Weighted cluster bounds for the t–J model on a two-dimensional net with four-rings and three sites per cell at n = 4/9

Spin-½ electrons move on an infinite two-dimensional lattice with sites A, B and C in each cell, and the operators c are projected so that no site is doubly occupied. Each cell's bonds, with the far end's cell offset in brackets, are of four types:
  α: A–B
  β: A–C, B–C(1,1)
  γ: C–C(1,0)
  δ: C–C(1,1)
Coordination numbers are 2 for A and B, and 6 for C.

  H = Σ_bonds [−t T_ij + J(S_i·S_j − (1/4) n_i n_j)],

with T_ij = Σ_σ (c†_iσ c_jσ + h.c.), n_i = n_i↑ + n_i↓ and S_i the spin at i. Here t = 1 and J = 1. There are n = 4/9 electrons per site, or 4/3 per cell, and e is the ground-state energy per site. How well do clusters of 2 to 10 sites bound e from below?

Bounds are rounded outwards (lower ones down, upper ones up), and levels are rounded down unless marked “about”. Unless stated otherwise, gaps and percentages come from the printed numbers.

Single bonds. Sharing each site's terms equally among its bonds writes H − μ Σ n_i, with μ = −2, as a sum of two-site operators h.
  α, 1 per cell (1 = A, 2 = B): h = −T_12 + S_1·S_2 − 0.25 n_1 n_2 + (n_1 + n_2). With N = 0 to 2 electrons the lowest levels are 0, 0 and 1.
  β, 2 per cell (1 = A, 2 = C): h = −T_12 + S_1·S_2 − 0.25 n_1 n_2 + n_1 + (1/3) n_2. The levels are 0, 2/3 − (1/3)√10 ≥ −0.3875 and 1/3.
  γ, 1 per cell (1 = C, 2 = C): h = −T_12 + S_1·S_2 − 0.25 n_1 n_2 + (1/3)(n_1 + n_2). The levels are 0, −2/3 and −1/3.
  δ, 1 per cell (1 = C, 2 = C): the same h as γ.
A cell has ⟨Σ n_i⟩ = 4/3, so e ≥ [0 + 2 × (−0.3875) − 0.6667 − 0.6667 − 2 × 4/3]/3 ≥ −1.5917.

Upper bounds come from trial states. Uncorrelated sites, filled at random, have energy −20/243. A Fermi sea with one fixed spin direction on each site (a net spin of 0.22 per site) gives e ≤ −0.7219. Separate strips holding 9/10 of the bonds, in matrix-product states of bond dimension 120, give e ≤ −0.8942. A gap is the distance from a lower bound to −0.8942, relative to the energy −20/243 + 0.8942 ≈ 0.8119 gained over the uncorrelated sites.

Anderson's clusters. Averaging a ground state over the lattice's symmetries keeps its energy and gives equivalent terms equal means. The equivalent sites are A ~ B. So if a cluster operator h has the same total coefficient, for each type of term, as one cell of H − μ Σ n_i, then 3e − (4/3)μ = ⟨h⟩, which is at least the lowest level λ of h over all sectors of particle number and Sᶻ. Each bound has its own best μ, and a cluster's means refer to a mixture of the lowest states of h with the right density. Several clusters (I, II, …) may share h, and then their λ add. In equal sharing, each of them counts once for every symmetric copy that it has per cell. The table gives the lower bound on e when each total is shared equally, and when the shares are optimized. Sites are named by position, so B10 is site B of cell (1,0).
row | sites | shape | bonds | largest sector | equal weights | optimized | gap | seconds
(a) | A00 B00 C00; C00 C01 C11 | path; path | 1α 1β; 1γ 1δ | 6 | −1.4659 | −1.4199 | 65% | 0.1
(b) | A00 B00 C00 C11; C00 C10 C11 C21 | 4-ring; 4-ring | 1α 2β 1δ; 2γ 2δ | 12 | −1.3710 | −1.3347 | 54% | 0.1
(c) | A00 B00 C00 C11; A00 B00 C00 C10 | 4-ring; path | 1α 2β 1δ; 1α 1β 1γ | 12 | −1.4123 | −1.3709 | 59% | 0.2
(d) | A00 B00 C00 C01 C11 | 4-ring, one dangling site | 1α 2β 1γ 1δ | 30 | −1.2460 | −1.2331 | 42% | 0.1
(e) | A00 B00 C00 C10 C11 C21 | two 4-rings | 1α 2β 2γ 2δ | 90 | −1.1806 | −1.1661 | 33% | 0.2
(f) | A00 B00 C00 C01 A11 C11 | 4-ring, two dangling sites | 1α 3β 1γ 1δ | 90 | −1.2081 | −1.1627 | 33% | 0.2
(g) | A00 B00 C00 A10 C10 C11 C21 | two 4-rings, one dangling site | 1α 3β 2γ 2δ | 210 | −1.1835 | −1.1599 | 33% | 0.5
(h) | A00 B00 C00 C01 A11 B11 C11 | 4-ring, three dangling sites | 2α 3β 1γ 1δ | 210 | −1.1826 | −1.1470 | 31% | 0.5
(i) | A00 B00 C00 A10 B10 C10 C11 C21 | three 4-rings | 2α 4β 2γ 2δ | 560 | −1.1495 | −1.1495 | 31% | 0.2
(j) | A00 B00 C00 C01 A11 C11 C21 C22 | 4-ring, four dangling sites | 1α 3β 2γ 2δ | 560 | −1.1483 | −1.0291 | 17% | 1
(k) | A00 B00 C00 A10 B10 C10 A11 C11 C21 | three 4-rings, one dangling site | 2α 5β 2γ 2δ | 1680 | −1.1372 | −1.0985 | 25% | 3
(l) | A00 B00 C00 C01 A11 B11 C11 C21 C22 | two 4-rings, two dangling sites | 2α 4β 2γ 2δ | 1680 | −1.1033 | −1.0090 | 14% | 1
(m) | A00 B00 C00 C10 A11 B11 C11 C21 C22 C32 | four 4-rings | 2α 4β 3γ 4δ | 4200 | −1.0961 | −1.0484 | 19% | 7
(n) | A00 B00 C00 C01 A11 B11 C11 C21 A22 C22 | two 4-rings, three dangling sites | 2α 5β 2γ 2δ | 4200 | −1.1079 | −1.0075 | 14% | 12
With equal weights (g), (h) and (n) each lose to some smaller cluster. Optimized, (j) with 8 sites beats every equal-weight row. At equal size, optimized (f) beats (e), (h) beats (g), (j) beats (i), (l) beats (k) and (n) beats (m) despite having fewer bonds.

Number the sites as listed, from 1. Row (a) has bonds α 12, β 13 in I and γ 23, δ 13 in II. Its optimized weights, at μ = −1.45, round to
  h on I = −T_12 − 2 T_13 + S_1·S_2 + 2 S_1·S_3 − 0.25 n_1 n_2 − 0.5 n_1 n_3 + 2.36 n_1 + 0.54 n_2 + 0.17 n_3.
  h on II = −T_23 − T_13 + S_2·S_3 + S_1·S_3 − 0.25 n_2 n_3 − 0.25 n_1 n_3 + 0.43 n_1 + 0.43 n_2 + 0.42 n_3.
With 0, 1, 2, … electrons the lowest levels are about 0.00, −1.181, −1.176, 0.70 on I; 0.00, −0.99, −1.147, −0.22 on II. The proved minima give e ≥ [−1.1813 − 1.1467 − 1.45 × 4/3]/3 ≥ −1.4205. A separate certificate, not shown, has less rounded coefficients, and its own minima over all particle numbers give −1.4199.

Row (e) has bonds α 12, β 13 25, γ 34 56, δ 35 46. Its optimized weights, at μ = −1.06, round to
  h = −T_12 − 2(T_13 + T_25)/2 − (T_34 + T_56)/2 − 0.88 T_35 − 0.12 T_46 + S_1·S_2 + 2(S_1·S_3 + S_2·S_5)/2 + (S_3·S_4 + S_5·S_6)/2 + 0.98 S_3·S_5 + 0.02 S_4·S_6 − 0.25 n_1 n_2 − 0.5(n_1 n_3 + n_2 n_5)/2 − 0.25(n_3 n_4 + n_5 n_6)/2 − 0.29 n_3 n_5 + 0.04 n_4 n_6 + 2.12(n_1 + n_2)/2 + 1.14(n_3 + n_5)/2 − 0.08(n_4 + n_6)/2.
The levels are about 0.00, −1.28, −2.083, −2.085, −2.085, −1.16, −0.25. The proved minimum gives e ≥ [−2.0855 − 1.06 × 4/3]/3 ≥ −1.1663. A separate certificate with less rounded coefficients gives −1.1661.

Row (f) has bonds α 12, β 13 26 56, γ 46, δ 36. Its optimized weights, at μ = −0.84, round to
  h = −T_12 − 0.32 T_13 − 1.06 T_26 − 0.62 T_56 − T_46 − T_36 + S_1·S_2 − 0.05 S_1·S_3 + 1.39 S_2·S_6 + 0.66 S_5·S_6 + S_4·S_6 + S_3·S_6 − 0.25 n_1 n_2 − 0.1 n_1 n_3 − 0.3 n_2 n_6 − 0.1 n_5 n_6 − 0.25 n_4 n_6 − 0.25 n_3 n_6 + 0.64 n_1 + 0.98 n_2 + 0.06 n_5 − 0.06 n_3 + 0.03 n_4 + 0.87 n_6.
The levels are about 0.00, −1.47, −2.368, −2.368, −2.27, −1.74, −0.80. The proved minimum gives e ≥ [−2.3682 − 0.84 × 4/3]/3 ≥ −1.1628. A separate certificate with less rounded coefficients gives −1.1627.

Row (l) has bonds α 12 56, β 13 27 57 69, γ 47 78, δ 37 79. In its certificate, at μ = −0.84, h is the sum over rows of the coefficient times the average of the operators.
operators | equal share | mean at equal shares (uncertified) | optimized coefficient, rounded
T_ij on β bonds, total −2:
  T_13, T_69 | 1/2 | 0.64 | −0.15
  T_27, T_57 | 1/2 | 0.44 | −1.85
S_i·S_j on β bonds, total 2:
  S_1·S_3, S_6·S_9 | 1/2 | −0.15 | −0.15
  S_2·S_7, S_5·S_7 | 1/2 | −0.05 | 2.15
n_i n_j on β bonds, total −0.5:
  n_1 n_3, n_6 n_9 | 1/2 | 0.21 | −0.23
  n_2 n_7, n_5 n_7 | 1/2 | 0.20 | −0.27
n_i on A and B, total 1.68:
  n_1, n_6 | 1/2 | 0.49 | 0.66
  n_2, n_5 | 1/2 | 0.40 | 1.02
n_i on C, total 0.84:
  n_3, n_9 | 2/5 | 0.60 | 0.01
  n_4, n_8 | 2/5 | 0.21 | −0.03
  n_7 | 1/5 | 0.59 | 0.86
The terms that leave no choice add −(T_12 + T_56)/2 − (T_47 + T_78)/2 − (T_37 + T_79)/2 + (S_1·S_2 + S_5·S_6)/2 − 0.25(n_1 n_2 + n_5 n_6)/2 + (S_4·S_7 + S_7·S_8)/2 − 0.25(n_4 n_7 + n_7 n_8)/2 + (S_3·S_7 + S_7·S_9)/2 − 0.25(n_3 n_7 + n_7 n_9)/2.
The levels are about 0.00, −1.17, −1.84, −1.895, −1.907, −1.907, −1.902, −1.83, −1.42, −0.61. The proved minimum gives e ≥ [−1.9074 − 0.84 × 4/3]/3 ≥ −1.0092. A separate certificate with less rounded coefficients gives −1.0090. Equal weights let ⟨n_3⟩ exceed ⟨n_4⟩ by 0.39, and the optimum brings both to about 0.51.

Reweighting (l) gains 0.0943, or 45% of its gap at equal weights. By the unrounded bounds of separate runs, reweighting only n_i gives 41% of that gain, only T_ij gives 17%, only S_i·S_j gives 11% and only n_i n_j gives under 1%. Reweighting all but n_i gives 63%, all but T_ij gives 79%, all but S_i·S_j gives 75% and all but n_i n_j gives over 99%.

The gap 0.1148 of (l) splits among the terms of H by the difference of their uncertified means:
term | coefficient per site | mean in the bound | in the best trial state | part of the gap
T_ij on α bonds | −1/3 | 0.6408 | 0.6201 | 0.0069
T_ij on β bonds | −2/3 | 0.5115 | 0.5279 | −0.0109
T_ij on γ bonds | −1/3 | 0.4414 | 0.1355 | 0.1020
T_ij on δ bonds | −1/3 | 0.4373 | 0.3696 | 0.0226
S_i·S_j on α bonds | 1/3 | −0.0195 | −0.0395 | −0.0067
n_i n_j on α bonds | −1/12 | 0.0702 | 0.0722 | −0.0002
S_i·S_j on β bonds | 2/3 | −0.0620 | −0.0735 | −0.0077
n_i n_j on β bonds | −1/6 | 0.1607 | 0.1629 | −0.0004
S_i·S_j on γ bonds | 1/3 | −0.0632 | −0.0185 | 0.0149
n_i n_j on γ bonds | −1/12 | 0.2278 | 0.2909 | −0.0053
S_i·S_j on δ bonds | 1/3 | −0.0656 | −0.0564 | 0.0031
n_i n_j on δ bonds | −1/12 | 0.2280 | 0.2723 | −0.0037
These approximate parts add up to 0.1146.

Result: −1.0075 ≤ e ≤ −0.8942, a gap of 14%. The lower bound comes from row (n), by a separate certificate that is not shown. The best mean-field energy found, −0.7219, is too high by 0.1723 to 0.2856.